XY tree of six spins with a staggered mode

With Pauli matrices X, Y, Z, and no cut-off on the quanta, whose energy is the unit,
H = h + a†a + gV(a + a†), g = 0.2,
h = −0.25(X₁X₂ + Y₁Y₂ + X₂X₃ + Y₂Y₃ + X₃X₄ + Y₃Y₄ + X₃X₅ + Y₃Y₅ + X₃X₆ + Y₃Y₆),
V = X₁ − X₂ + X₃ − X₄ − X₅ − X₆.
Enclose the lowest energy E.

Bounds are rounded outwards (lower ones down, upper ones up). Gaps come from the printed numbers.

h has the lowest level −1.613. With |A|² = A†A, dropping |a + gV|² leaves h − 0.04V² ≥ −1.785, where
V² = 6 − 2(X₁X₂ − X₁X₃ + X₁X₄ + X₁X₅ + X₁X₆ + X₂X₃ − X₂X₄ − X₂X₅ − X₂X₆ + X₃X₄ + X₃X₅ + X₃X₆ − X₄X₅ − X₄X₆ − X₅X₆).
The bound ignores the commutators
C = [h, V] = −0.5i(Y₁Z₂ − Z₁Y₂ − Y₂Z₃ + Z₂Y₃ + Y₃Z₄ − Z₃Y₄ + Y₃Z₅ − Z₃Y₅ + Y₃Z₆ − Z₃Y₆),
D = [V, C] = 2(Y₁Y₂ + Z₁Z₂ + Y₂Y₃ + Z₂Z₃ + Y₃Y₄ + Z₃Z₄ + Y₃Y₅ + Z₃Z₅ + Y₃Y₆ + Z₃Z₆),
C†C = 2.5 − 0.5(X₁X₂ − Y₁Y₃ − Z₁Z₃ + X₂X₃ − Y₂Y₄ − Z₂Z₄ − Y₂Y₅ − Z₂Z₅ − Y₂Y₆ − Z₂Z₆ + X₃X₄ + X₃X₅ + X₃X₆ − Y₄Y₅ − Z₄Z₅ − Y₄Y₆ − Z₄Z₆ − Y₅Y₆ − Z₅Z₆) + 0.5(Y₁Z₂Y₃Z₄ − Y₁Z₂Z₃Y₄ − Z₁Y₂Y₃Z₄ + Z₁Y₂Z₃Y₄ + Y₁Z₂Y₃Z₅ − Y₁Z₂Z₃Y₅ − Z₁Y₂Y₃Z₅ + Z₁Y₂Z₃Y₅ + Y₁Z₂Y₃Z₆ − Y₁Z₂Z₃Y₆ − Z₁Y₂Y₃Z₆ + Z₁Y₂Z₃Y₆).

Eigenstates have ⟨[H, Va]⟩ = ⟨(C − V)a − gV²⟩ = 0. Adding cg times this and its adjoint turns the square into |a + g(1 − c)V − gcC|², and leaves h − g²[(1 + c²)V² − c(1 − c)D + c²C†C]. Its lowest level, a lower bound on E for any c, is at least −1.779 at c = 0.05, −1.776 at 0.1, −1.774 at 0.15, −1.775 at 0.2 and −1.778 at 0.25 (near the best of eleven values tried, 20 ms in all). For c = 0.15 the operator is
h − 0.0409V² + 0.0051D − 0.0009C†C = −0.24765 − 0.16775(X₁X₂ + X₂X₃ + X₃X₄ + X₃X₅ + X₃X₆) − 0.2398(Y₁Y₂ + Y₂Y₃ + Y₃Y₄ + Y₃Y₅ + Y₃Y₆) + 0.0102(Z₁Z₂ + Z₂Z₃ + Z₃Z₄ + Z₃Z₅ + Z₃Z₆) − 0.0818(X₁X₃ − X₁X₄ − X₁X₅ − X₁X₆ + X₂X₄ + X₂X₅ + X₂X₆ + X₄X₅ + X₄X₆ + X₅X₆) − 0.00045(Y₁Y₃ + Z₁Z₃ + Y₂Y₄ + Z₂Z₄ + Y₂Y₅ + Z₂Z₅ + Y₂Y₆ + Z₂Z₆ + Y₄Y₅ + Z₄Z₅ + Y₄Y₆ + Z₄Z₆ + Y₅Y₆ + Z₅Z₆) − 0.00045(Y₁Z₂Y₃Z₄ − Y₁Z₂Z₃Y₄ − Z₁Y₂Y₃Z₄ + Z₁Y₂Z₃Y₄ + Y₁Z₂Y₃Z₅ − Y₁Z₂Z₃Y₅ − Z₁Y₂Y₃Z₅ + Z₁Y₂Z₃Y₅ + Y₁Z₂Y₃Z₆ − Y₁Z₂Z₃Y₆ − Z₁Y₂Y₃Z₆ + Z₁Y₂Z₃Y₆).

The adiabatic bound works with the coordinate q = (a + a†)/2 instead. The zero-point energy of an oscillator of frequency κ gives a†a ≥ (1 − κ²)q² − (1 − κ)/2, and what is left can be minimized at each q. The lowest level of h + 0.4qV is concave in q, so it lies above its chords, and its slope is at most 2.4 in size. At q = 0, ±0.2, …, ±1.4 it is at least −1.613, −1.717, −1.868, −2.025, −2.26, −2.569, −2.882, −3.196. With κ = 0.4 the worst piece is −1.554 − 0.785q + 0.84q² − 0.3, at q ≈ 0.467, so E ≥ −2.038. A finer and wider grid gives −2.037 at κ = 0.4, and a coherent state at q = 0.4 gives E ≤ −1.707.

Ritz gives −1.736 with 1 quantum, −1.7525 with 2 and −1.754248 with 4. From below, E ≥ x if every 64×64 pivot Fₙ = h + n − x − (n + 1)g²VFₙ₊₁⁻¹V is positive, where a completed square shows Fₙ ≥ n/2 for large n. With that and Ritz at 17 quanta, E is in [−1.7542734, −1.7542733] (0.1 s). Relative to the shift from h's level (≈ 0.141) the gaps are 22% (square), 14% (commutator) and 201% (adiabatic).

uncertified means | h | V² | D | C†C
lowest level at c = 0 | −1.60 | 4.56 | 3.44 | 2.33
at c = 0.15 | −1.61 | 4.46 | 3.12 | 2.16
Ritz state, with ⟨a†a⟩ ≈ 0.13 | −1.59 | 4.33 | 2.50 | 1.99

As g varies, with the lower bounds on the left:
g | square | commutator (c) | adiabatic (κ) | E | coherent state
0.05 | −1.624 | −1.623 (0.15) | −1.667 (0.92) | [−1.622, −1.621] | −1.612
0.1 | −1.655 | −1.653 (0.15) | −1.764 (0.82) | [−1.648, −1.647] | −1.613
0.15 | −1.708 | −1.703 (0.15) | −1.874 (0.7) | [−1.691, −1.690] | −1.645
0.2 | −1.785 | −1.774 (0.15) | −2.037 (0.4) | [−1.755, −1.754] | −1.707
0.3 | −2.431 | −2.424 (0.05) | −2.846 (0.15) | [−2.396, −2.395] | −2.388
0.4 | −4.599 | −4.592 (0.03) | −5.050 (0.05) | [−4.564, −4.563] | −4.560